The magnetization curve of the spin-½ Heisenberg sawtooth chain

Each cell n ∈ ℤ has spins aₙ and bₙ of length ½ (ħ = 1), and

H = H₀ − h Sᶻ_total, with H₀ = Σₙ [aₙ·bₙ + bₙ·aₙ₊₁ + 0.5 aₙ·aₙ₊₁].

Bound M, the ground state's Sᶻ per cell, for h ≥ 0.

Bounds on energies, M and h are rounded outwards (lower ones down, upper ones up). Widths come from the printed bounds.

Let e(h) be the ground-state energy per cell. At h = 2, the translates of

K = a₁·b₁ + b₁·a₂ + 0.5 a₁·a₂ − aᶻ₁ − aᶻ₂ − 2 bᶻ₁

add up to H. The sectors of K begin at 2.625 for total Sᶻ = −3/2 (1 state), −0.656 for −½ (3), −1.375 for ½ (3) and −1.375 for 3/2 (1). So e(2) ≥ −1.375.

Below, L ≤ e comes in the same way from clusters of up to eleven spins, with optimized weights. A matrix-product state with ⟨H₀⟩ ≤ ε and magnetization m (both rounded safely) gives e ≤ U = ε − hm, rounded up. Reversing all spins shows that M ≥ 0 for h > 0. A ground state at h is a trial state at h′, so (h′ − h)M ≤ U(h) − L(h′), and the best h′ on each side gives the last column. A cluster certificate proves M = 1 for h > 2.001.

h | ε | m | U | L | proved M
0 | −0.8011 | 0 | −0.8011 | −0.8097 | within ±0.074
0.2 | −0.7956 | 0.0551 | −0.8066 | −0.8159 | 0 to 0.14
0.4 | −0.7791 | 0.1102 | −0.8231 | −0.8327 | 0.03 to 0.19
0.6 | −0.7513 | 0.1657 | −0.8507 | −0.8592 | 0.09 to 0.24
0.8 | −0.7118 | 0.2222 | −0.8895 | −0.8979 | 0.15 to 0.30
1 | −0.6588 | 0.281 | −0.9398 | −0.9489 | 0.20 to 0.35
1.2 | −0.588 | 0.3452 | −1.0022 | −1.0096 | 0.26 to 0.42
1.4 | −0.4821 | 0.4263 | −1.0789 | −1.0849 | 0.34 to 0.50
1.6 | −0.3749 | 0.5 | −1.1749 | −1.1777 | 0.450 to 0.501
1.8 | −0.37499 | 0.5 | −1.27499 | −1.27568 | 0.486 to 0.501
2 | 0.62501 | 1 | −1.37499 | −1.375 | 0.49 to 1
2.2 | 0.625 | 1 | −1.575 | −1.575 | 1

The trial energy −0.37499 − 0.5h exceeds L(1.4) by at most 0.00991 and L(2) by at most 0.00001, so 0.5 − 0.00991/(h − 1.4) ≤ M ≤ 0.5 + 0.00001/(2 − h) in between. For 1.65 ≤ h ≤ 1.75, this keeps M within 0.460 to 0.501, where 1/2 is 1/2 of saturation. The trial state at h = 1.8 has, averaged over n, ⟨aᶻₙ⟩ = 0.167, ⟨bᶻₙ⟩ = 0.333, ⟨aₙ·bₙ⟩ = −0.167, ⟨bₙ·aₙ₊₁⟩ = −0.167 and ⟨aₙ·aₙ₊₁⟩ = −0.083.

At h = 1.8, the rows 1.6 and 2 give (−1.1777 + 1.27499)/0.2 ≤ M ≤ (−1.27499 + 1.375)/0.2. That interval depends on the cluster (a run of sites in the order a₁, b₁, a₂, …) as follows.

best of up to three clusters of each length, by the sum of both L | L(1.6) | L(2) | M(1.8) | width, as a part of saturation | time
a₁b₁a₂ | −1.248 | −1.375 | 0.13 to 0.51 | 38% | 0.03 s
a₁…b₂ | −1.2 | −1.37501 | 0.37 to 0.51 | 14% | 0.06 s
b₁…b₃ | −1.191 | −1.37501 | 0.419 to 0.501 | 8.2% | 0.07 s
a₁…b₃ | −1.1841 | −1.37501 | 0.454 to 0.501 | 4.7% | 0.1 s
b₁…b₄ | −1.1809 | −1.37501 | 0.470 to 0.501 | 3.1% | 0.1 s
a₁…b₄ | −1.1804 | −1.37501 | 0.472 to 0.501 | 2.9% | 0.3 s
b₁…b₅ | −1.179 | −1.37501 | 0.479 to 0.501 | 2.2% | 0.4 s
a₁…b₅ | −1.1782 | −1.37501 | 0.483 to 0.501 | 1.8% | 0.9 s
first table (up to 11 spins) | −1.1777 | −1.375 | 0.486 to 0.501 | 1.5% | 1 s

The rounded table can't prove an exactly flat plateau, but it limits how wide one can be. A state of magnetization M has ⟨H₀⟩ ≥ L + hM for every row of the first table. To be a ground state it must lie at or below every trial energy, which is possible only between the fields listed here for chosen values of M.

M | ⟨H₀⟩ ≥ | lowest h | highest h
0 | −0.8097 | 0 | (−0.7956 + 0.8097)/0.0551 ≤ 0.26
1/2 | −0.375 | (−0.375 + 0.4821)/(0.5 − 0.4263) ≥ 1.45 | (0.625 + 0.375)/(1 − 0.5) ≤ 2.00